A Delsarte–Yudin test of the cross-polytope in 5 dimensions as a ground state of −r on S⁴

N = 10 classical particles lie on the unit sphere in ℝ⁵, and r is the chord between two. The energy E sums −r over all 45 pairs, and E₀ is its minimum. The candidate is the vectors in ℝ⁵ with 1 entry ±1 and any others 0, normalized.

Bounds are rounded outwards (lower ones down, upper ones up).

A vector that shares j nonzero positions with a given one, i of them with the opposite sign, can be chosen in C(1, j) C(j, i) C(4, 1 − j) 2^(1 − j) ways, and the inner product is j − 2i.

With t = x·y = 1 − r²/2, a pair has f(t) = −(2 − 2t)^(1/2). The zonal polynomials of S⁴ are P₁ = t, P₂ = (5t² − 1)/4, P₃ = (7t³ − 3t)/4, P₄ = (21t⁴ − 14t² + 1)/8, … Decimals are calculated from unrounded values, and then rounded.
t | partners n | f | P₂ | P₃ | P₄
−1 | 1 | −2 | 1 | −1 | 1
0 | 8 | −1.4142136 | −1/4 | 0 | 1/8
So E/N = ½ Σ n f = −6.656854. The candidate's structure factors S_k = 1 + Σ n P_k are S₁ = 0, S₂ = 0, S₃ = 0, S₄ = 3, so it's a 3-design. Any configuration's S_k are sums of squares, and for h = Σ c_k P_k,
2E/N = 10c₀ − h(1) + Σ n (f − h) + Σ_(k≥1) c_k S_k.
A bound needs h ≤ f and c₁, c₂, … ≥ 0.

Equality needs h to touch f at each of the candidate's values of t, tangentially except at −1. That takes degree 2, which the design's strength covers. The divided differences of f at −1, 0, 0 are
order 0: −2, −1.4142136, −1.4142136
order 1: 0.58578644, 0.70710678
order 2: 0.12132034
Newton's products expand as
t + 1 = 1 + P₁
(t + 1)t = 1/5 + P₁ + (4/5) P₂
So h = −1.3899495 + 0.70710678 P₁ + 0.097056275 P₂. The slack f − h = (t + 1)t² f⁽³⁾(ξ)/6 is nonnegative, like every derivative of f.

Hence E₀/N ≥ (10c₀ − h(1))/2 ≈ (10 × (−1.3899495) − (−0.5857864))/2. Both slack sums vanish exactly on the candidate, so it is a ground state, and −6.656855 ≤ E₀/N ≤ −6.656854. Newton's products have no negative coefficient on P₁, P₂, …, so the proof works for every f with nonnegative derivatives: the candidate is universally optimal in Cohn and Kumar's sense.

Lower degrees give −6.709 (degree 1, contacts at −0.111).